A sum of squares for a Heisenberg magnet on a graph of seven sites and eleven bonds

Site i has spin sᵢ and spin vector Sᵢ (ħ = 1). Enclose the lowest eigenvalue E₀ of
  (a) H = 5S₁·S₂ + 5S₁·S₃ + 5S₂·S₄ + 4S₂·S₅ + 4S₂·S₆ + 5S₃·S₄ + 4S₃·S₅ + 4S₃·S₆ + 3S₅·S₆ + 3S₅·S₇ + 3S₆·S₇, with all spins 1/2
  (b) H = S₁·S₂ + S₁·S₃ + S₂·S₄ + S₂·S₅ + S₂·S₆ + S₃·S₄ + S₃·S₅ + S₃·S₆ + S₅·S₆ + S₅·S₇ + S₆·S₇, with all spins 1/2

Bounds are rounded outwards (lower ones down, upper ones up). Percentages come from the rounded numbers as printed.

(a) The aim is to write the energy as a constant plus squares A†A, whose means cannot be negative. Write [i j] for 4Sᵢ·Sⱼ. For spins ½, [i j]² = 3 − 2[i j] and [i j][j k] + [j k][i j] = 2[i k]. H is unchanged by the site permutations (1 4), (2 3) and (5 6). Average the ground state over the group that these generate, and write ≃ between operators that then have equal means. Let K = 4H ≃ 20[1 2] + 16[2 5] + 3[5 6] + 6[5 7], and take
  A₁ = 10 + 2[1 2] + 2[2 4] + 2[2 5] + [2 6]
    A₁² = 139 + 32[1 2] + 32[2 4] + 32[2 5] + 18[2 6] + 8[1 4] + 8[1 5] + 4[1 6] + 8[4 5] + 4[4 6] + 4[5 6] ≃ 139 + 64[1 2] + 50[2 5] + 8[1 4] + 24[1 5] + 4[5 6]
  A₂ = 3 − [4 5] + [4 6] + [5 6] + [5 7] + [6 7]
    A₂² = 24 − 6[4 5] + 2[4 6] + 4[5 6] + 6[5 7] + 6[6 7] − 2[4 5][6 7] + 2[4 6][5 7] ≃ 24 − 4[1 5] + 4[5 6] + 12[5 7]
Let W = 5A₁² + 8A₂², and compare it with the energy term by term:
operator | coefficient in W | in 16K
[1 2] | 5·64 = 320 | 320
[2 5] | 5·50 = 250 | 256
[5 6] | 5·4 + 8·4 = 52 | 48
[5 7] | 8·12 = 96 | 96
[1 4] | 5·8 = 40 | 0
[1 5] | 5·24 + 8·(−4) = 88 | 0
1 | 5·139 + 8·24 = 887 | 0
So 16K ≃ W − 887 + 6[2 5] − 4[5 6] − 40[1 4] − 88[1 5]. As ⟨W⟩ ≥ 0 and each bracket is −3 or 1, 4E₀ ≥ (−887 − 18 − 4 − 40 − 88)/16 = −1037/16 = −64.8125.

For an upper bound, take the state with
  S₁ + S₄ + S₅ + S₆ (spin 2) and S₂ + S₃ + S₇ (spin 3/2) coupled to spin 1/2 up, with scalar product −9/2 and ⟨S₁ᶻ⟩ = ⟨S₄ᶻ⟩ = ⟨S₅ᶻ⟩ = ⟨S₆ᶻ⟩ = 1/4, ⟨S₂ᶻ⟩ = ⟨S₃ᶻ⟩ = ⟨S₇ᶻ⟩ = −1/6
In a group of sites at its largest spin p, Sᵢ acts as sᵢ/p times the group's spin, and an inner bond gives sᵢsⱼ. The moments follow from a rule: if spins p and q are coupled to total spin S with Sᶻ = S, the first has the mean z component [S(S+1) + p(p+1) − q(q+1)]/(2S + 2). This gives ⟨H⟩ = 5·(−3/8) + 5·(−3/8) + 5·(−3/8) + 4·(−3/8) + 4·(−3/8) + 5·(−3/8) + 4·(−3/8) + 4·(−3/8) + 3·(1/4) + 3·(−3/8) + 3·(−3/8) = −15.

Hence −16.2032 ≤ E₀ ≤ −15, a gap of 8.0% of the trial energy's depth below the spectrum's mean (at 0). Numerically (uncertified) E₀ ≈ −15.4471, so the lower bound has 63% of the slack.

(b) Average as before. Let K = 4H ≃ 4[1 2] + 4[2 5] + [5 6] + 2[5 7], and take
  A₁ = [1 2] + [1 3] + 8[1 5] + 6[1 6] + 6[1 7]
    A₁² = 414 − 2[1 2] + 2[2 3] + 16[2 5] + 12[2 6] + 12[2 7] − 2[1 3] + 16[3 5] + 12[3 6] + 12[3 7] − 128[1 5] + 96[5 6] + 96[5 7] − 72[1 6] + 72[6 7] − 72[1 7] ≃ 414 − 4[1 2] + 2[2 3] + 56[2 5] + 24[2 7] − 200[1 5] + 96[5 6] + 168[5 7] − 72[1 7]
  A₂ = 8 + 2[1 2] + 4[2 3] + 2[2 4] + 2[2 5] + 2[2 6] + [2 7]
    A₂² = 163 + 24[1 2] + 32[2 3] + 24[2 4] + 24[2 5] + 24[2 6] + 14[2 7] + 16[1 3] + 8[1 4] + 8[1 5] + 8[1 6] + 4[1 7] + 16[3 4] + 16[3 5] + 16[3 6] + 8[3 7] + 8[4 5] + 8[4 6] + 4[4 7] + 8[5 6] + 4[5 7] + 4[6 7] ≃ 163 + 80[1 2] + 32[2 3] + 80[2 5] + 22[2 7] + 8[1 4] + 32[1 5] + 8[1 7] + 8[5 6] + 8[5 7]
  A₃ = 5 − 2[3 7] + [5 7] + [6 7]
    A₃² = 43 − 28[3 7] + 8[5 7] + 8[6 7] − 4[3 5] − 4[3 6] + 2[5 6] ≃ 43 − 28[2 7] + 16[5 7] − 8[2 5] + 2[5 6]
Let W = A₁² + 9A₂² + 7A₃²:
operator | in W | in 180K
[1 2] | −4 + 9·80 = 716 | 720
[2 5] | 56 + 9·80 + 7·(−8) = 720 | 720
[5 6] | 96 + 9·8 + 7·2 = 182 | 180
[5 7] | 168 + 9·8 + 7·16 = 352 | 360
[2 3] | 2 + 9·32 = 290 | 0
[2 7] | 24 + 9·22 + 7·(−28) = 26 | 0
[1 5] | −200 + 9·32 = 88 | 0
[1 7] | −72 + 9·8 = 0 | 0
[1 4] | 9·8 = 72 | 0
1 | 414 + 9·163 + 7·43 = 2182 | 0
So 180K ≃ W − 2182 + 4[1 2] − 2[5 6] + 8[5 7] − 290[2 3] − 26[2 7] − 88[1 5] − 72[1 4]. Thus 4E₀ ≥ (−2182 − 12 − 2 − 24 − 290 − 26 − 88 − 72)/180 = −674/45 ≥ −14.9778.

For an upper bound, take the state with
  S₁ + S₄ + S₅ + S₆ (spin 2) and S₂ + S₃ + S₇ (spin 3/2) coupled to spin 1/2 up, with scalar product −9/2 and ⟨S₁ᶻ⟩ = ⟨S₄ᶻ⟩ = ⟨S₅ᶻ⟩ = ⟨S₆ᶻ⟩ = 1/4, ⟨S₂ᶻ⟩ = ⟨S₃ᶻ⟩ = ⟨S₇ᶻ⟩ = −1/6
This gives ⟨H⟩ = −3/8 − 3/8 − 3/8 − 3/8 − 3/8 − 3/8 − 3/8 − 3/8 + 1/4 − 3/8 − 3/8 = −7/2 = −3.5.

Hence −3.7445 ≤ E₀ ≤ −3.5, a gap of 7.0% of the trial energy's depth below the spectrum's mean (at 0). Numerically E₀ ≈ −3.6329, so the upper bound has 54% of the slack.